Hooke's atom, between two solvable couplings

Two electrons in ℝ³ have H = ½(p₁² + p₂² + r₁² + r₂²) + V in oscillator units, with V = 9/r at distance r. In atomic units that is ω = 1/81. E is the lowest level with relative angular momentum 1 (a triplet) and an unexcited centre of mass.

Bounds are rounded outwards (lower ones down, upper ones up), and λ's fraction of the way between the solvable couplings is rounded down. Relative errors come from the printed numbers.

Write the state as f(r) times the free r exp(−r²/4). On f, H = 4 + K + V, and means ⟨…⟩ have the weight r⁴ exp(−r²/2). Here Krᵏ = k rᵏ − k(k + 3) rᵏ⁻². With V = λ/r and ε = E − 4, f = Σcₖrᵏ needs k(k + 3)cₖ = λcₖ₋₁ + (k − 2 − ε)cₖ₋₂, with c₀ = 1.

To end at degree 3 the series needs ε = 3, and then c₁ = (1/4)λ, c₂ = −3/10 + (1/40)λ², c₃ = −(2/45)λ + (1/720)λ³ and c₄ = 3/280 − (5/2016)λ² + (1/20160)λ⁴. The largest zero of c₄, λ² = 25 + √409, λ ≈ 6.724860, gives the nodeless ground state f ≈ 1 + 1.681r + 0.8306r² + 0.1235r³.

To end at degree 4 the series needs ε = 4, and then c₁ = (1/4)λ, c₂ = −2/5 + (1/40)λ², c₃ = −(23/360)λ + (1/720)λ³, c₄ = 1/35 − (41/10080)λ² + (1/20160)λ⁴ and c₅ = (233/100800)λ − (11/80640)λ³ + (1/806400)λ⁵. The largest zero of c₅, λ² = 55 + √1161, λ ≈ 9.437873, gives likewise f ≈ 1 + 2.359r + 1.827r² + 0.5646r³ + 0.05982r⁴.

ε(λ) is concave, being a minimum of linear functions, and λ = 9 lies at least 0.83860 of the way from 6.724860 to 9.437873, so ε ≥ 3 + 0.83860 ≥ 3.8386. The two exact states, used as trial states, give the tangents 3 + 2.27514 × 0.384711 ≤ 3.87528 and 4 − 0.437873 × 0.354006 ≤ 3.84500, whose slopes are their means of 1/r. The chord can be rescaled. Give the first problem 0.17 of the relative kinetic energy and 0.128 of the trap, and the second the rest. They use 6.724860(0.17³ × 0.128)^¼ + 9.437873(0.83³ × 0.872)^¼ ≈ 8.9956 of λ, so ε ≥ (11/2)√(0.17 × 0.128) + (13/2)√(0.83 × 0.872) − 5/2 ≥ 3.8411.

At λ = 9 itself, take ε = 3.828, the best from a scan, and stop at degree 4, working with exact coefficients and rounding only for display:
f ≈ 1 + 2.25r + 1.6422r² + 0.4676r³ + 0.043088r⁴
(K + V − 3.828)f ≈ 0.0006174r³ + 0.007411r⁴.
Both are positive, so Barta gives ε ≥ 3.828.
With 4.231 and degree 3:
f ≈ 1 + 2.25r + 1.6019r² + 0.39708r³
(K + V − 4.231)f ≈ −0.0001639r² − 0.4888r³.
Their signs differ everywhere, so the mean energy is lower and ε ≤ 4.231.

⟨Krᵏ⟩ = 0 and ⟨r⟩ = μ = (8/3)√(2/π) ≈ 2.127692 give ⟨r²⟩ = 5, ⟨r³⟩ = 6μ, ⟨r⁴⟩ = 35, ⟨r⁵⟩ = 48μ, ⟨r⁶⟩ = 315, ⟨r⁷⟩ = 480μ and ⟨r⁸⟩ = 3465. So Barta's unrounded f has ⟨f²⟩ ≈ 667.33, mean 3.828 + 0.0160639 and variance 4.13×10⁻⁵. The series ends at degree 5 with one change of sign at λ ≈ 7.175, where the second level is therefore at least 5, and it rises with λ, so Temple subtracts 4.13×10⁻⁵/(5 − 3.8440639).

Against the estimate ε ≈ 3.84404123 from 14 powers:
method | ε | relative error
chord | ≥ 3.8386 | 0.14%
rescaled chord | ≥ 3.8411 | 0.077%
series of degree 4 | ≥ 3.828 | 0.42%
Temple | ≥ 3.844028 | 0.00034%
better tangent | ≤ 3.84500 | 0.025%
series of degree 3 | ≤ 4.231 | 10%
mean of Barta's f | ≤ 3.844064 | 0.00059%
Hence 7.844028 ≤ E ≤ 7.844064.